The spectral gap from a supersymmetric partner

(a) On the line let W = x³/4 + 2 and H₋ = −d²/dx² + W² − W′. Its gap Δ is the slowest relaxation rate of the diffusion dX = −2W(X)dt + √2·dB. Bound Δ.
(b) As in (a), with W = x³/2 + 2.

Bounds are rounded outwards (lower ones down, upper ones up). Percentages come from the rounded numbers as printed.

(a) With Q = d/dx + W, H₋ = Q†Q annihilates the normalizable exp(−∫W). QQ† has the same spectrum without that zero, so Δ is the lowest level of H = QQ† = −d²/dx² + V, with V = W² + W′. Here V = x⁶/16 + x³ + 3x²/4 + 4.

The Bakry–Émery bound Δ ≥ inf 2W′ says nothing, as 2W′ = 3x²/2 gets down to 0.

For real w(x), integrating ‖ψ′ + wψ‖² by parts gives H = A†A + U, with A = d/dx + w and U = V + w′ − w². As A†A ≥ 0, Δ ≥ inf U, and a number lies under U if the difference can be written with no negative term.

With w = ax³, U = (1/16 − a²)x⁶ + x³ + (3a + 3/4)x² + 4, and inf U is largest near a = 0.127. For w = x³/12,
  w′ = x²/4 and w² = x⁶/144
  U = x⁶/18 + x³ + x² + 4
  U − 811/250 = x⁶/18 + x³ + x² + 189/250 = (x + 9/5)²[(1/18)x²(x − 9/5)² + (9/25)(x − 37/90)² + 2393/22500] + (93/625)(x + 6/5)² ≥ 0
so Δ ≥ 811/250 > 3.24.

With w = bx³ + a, U = (1/16 − b²)x⁶ + (1 − 2ab)x³ + (3b + 3/4)x² + 4 − a², and inf U is largest near a = 0.313 and b = 0.169. For w = 3x³/16 + 3/8,
  w′ = 9x²/16 and w² = 9x⁶/256 + 9x³/64 + 9/64
  U = 7x⁶/256 + 55x³/64 + 21x²/16 + 247/64
  U − 247/64 = 7x⁶/256 + 55x³/64 + 21x²/16 = x²(x + 2)²[(7/256)(x − 2)² + 111/512] + (1/512)x²(x − 2)² ≥ 0
so Δ ≥ 247/64 > 3.85.

No orthogonality is needed for an upper bound on the partner. Take ψ = φ = e^(−(x + 1)²/2), so that ψ′/φ = −x − 1. Averaging over the normalized φ², x is Gaussian with mean −1 and variance 1/2, so ⟨x⟩ = −1, ⟨x²⟩ = 3/2, ⟨x³⟩ = −5/2 and ⟨x⁶⟩ = 173/8. Then
  kinetic = ⟨x² + 2x + 1⟩ = 3/2 − 2 + 1 = 1/2
  potential = ⟨x⁶/16 + x³ + 3x²/4 + 4⟩ = 173/128 − 5/2 + 9/8 + 4 = 509/128
and Δ ≤ 1/2 + 509/128 = 573/128 < 4.48.

So 3.85 ≤ Δ ≤ 4.48, a gap of 15% of Δ itself. Numerically (uncertified) Δ ≈ 4.264. On the same scale the lower bounds 3.24 and 3.85 miss it by 24% and 9.7%, and the upper by 5.1%.

(b) Here V = x⁶/4 + 2x³ + 3x²/2 + 4.

The Bakry–Émery bound Δ ≥ inf 2W′ says nothing, as 2W′ = 3x² gets down to 0.

With w = ax³, U = (1/4 − a²)x⁶ + 2x³ + (3a + 3/2)x² + 4, and inf U is largest near a = 0.200. For w = x³/5,
  w′ = 3x²/5 and w² = x⁶/25
  U = 21x⁶/100 + 2x³ + 21x²/10 + 4
  U − 4 = 21x⁶/100 + 2x³ + 21x²/10 = x²(x + 4/3)²[(21/100)(x − 4/3)² + 7334/9825] + (2/9825)x²(x + 139/6)² ≥ 0
so Δ ≥ 4.

With w = kx³ + bx + a, U = (1/4 − k²)x⁶ − 2bkx⁴ + (2 − 2ak)x³ + (−b² + 3k + 3/2)x² − 2abx − a² + b + 4, and inf U is largest near a = 0.413, b = 0.495 and k = 0.216. For w = x³/5 + 3x/5 + 1/2,
  w′ = 3x²/5 + 3/5 and w² = x⁶/25 + 6x⁴/25 + x³/5 + 9x²/25 + 3x/5 + 1/4
  U = 21x⁶/100 − 6x⁴/25 + 9x³/5 + 87x²/50 − 3x/5 + 87/20
  U − 213/50 = (x + 3/2)²[(21/100)x²(x − 3/2)² + (141/200)(x − 21/94)² + 59/188000] + (1/8000)(x + 9)² ≥ 0
so Δ ≥ 213/50 = 4.26.

With w = sx³ + kx² + bx + a, U = (1/4 − s²)x⁶ − 2ksx⁵ − (2bs + k²)x⁴ + (−2as − 2bk + 2)x³ + (−2ak − b² + 3s + 3/2)x² + (2k − 2ab)x − a² + b + 4, and inf U is largest near a = 0.509, b = 0.766, k = 0.388 and s = 0.363. For w = 7x³/20 + 2x²/5 + 3x/4 + 1/2,
  w′ = 21x²/20 + 4x/5 + 3/4 and w² = 49x⁶/400 + 7x⁵/25 + 137x⁴/200 + 19x³/20 + 77x²/80 + 3x/4 + 1/4
  U = 51x⁶/400 − 7x⁵/25 − 137x⁴/200 + 21x³/20 + 127x²/80 + x/20 + 9/2
  U − 89/20 = (1/80)(x + 2)² + (51/400)x²(x² − 56x/51 − 17/5)² + (721/25500)x²(x + 357/206)² + 4167x²/257500 ≥ 0
so Δ ≥ 89/20 = 4.45.

Take ψ = φ = e^(−3(x + 1/2)²/4), so that ψ′/φ = −3x/2 − 3/4. Averaging over the normalized φ², x is Gaussian with mean −1/2 and variance 1/3, so ⟨x⟩ = −1/2, ⟨x²⟩ = 7/12, ⟨x³⟩ = −5/8 and ⟨x⁶⟩ = 1229/576. Then
  kinetic = ⟨9x²/4 + 9x/4 + 9/16⟩ = 21/16 − 9/8 + 9/16 = 3/4
  potential = ⟨x⁶/4 + 2x³ + 3x²/2 + 4⟩ = 1229/2304 − 5/4 + 7/8 + 4 = 9581/2304
and Δ ≤ 3/4 + 9581/2304 = 11309/2304 < 4.91.

So 4.45 ≤ Δ ≤ 4.91, a gap of 9.6% of Δ itself. Numerically (uncertified) Δ ≈ 4.803. On the same scale the lower bounds 4.00, 4.26 and 4.45 miss it by 17%, 11% and 7.3%, and the upper by 2.2%.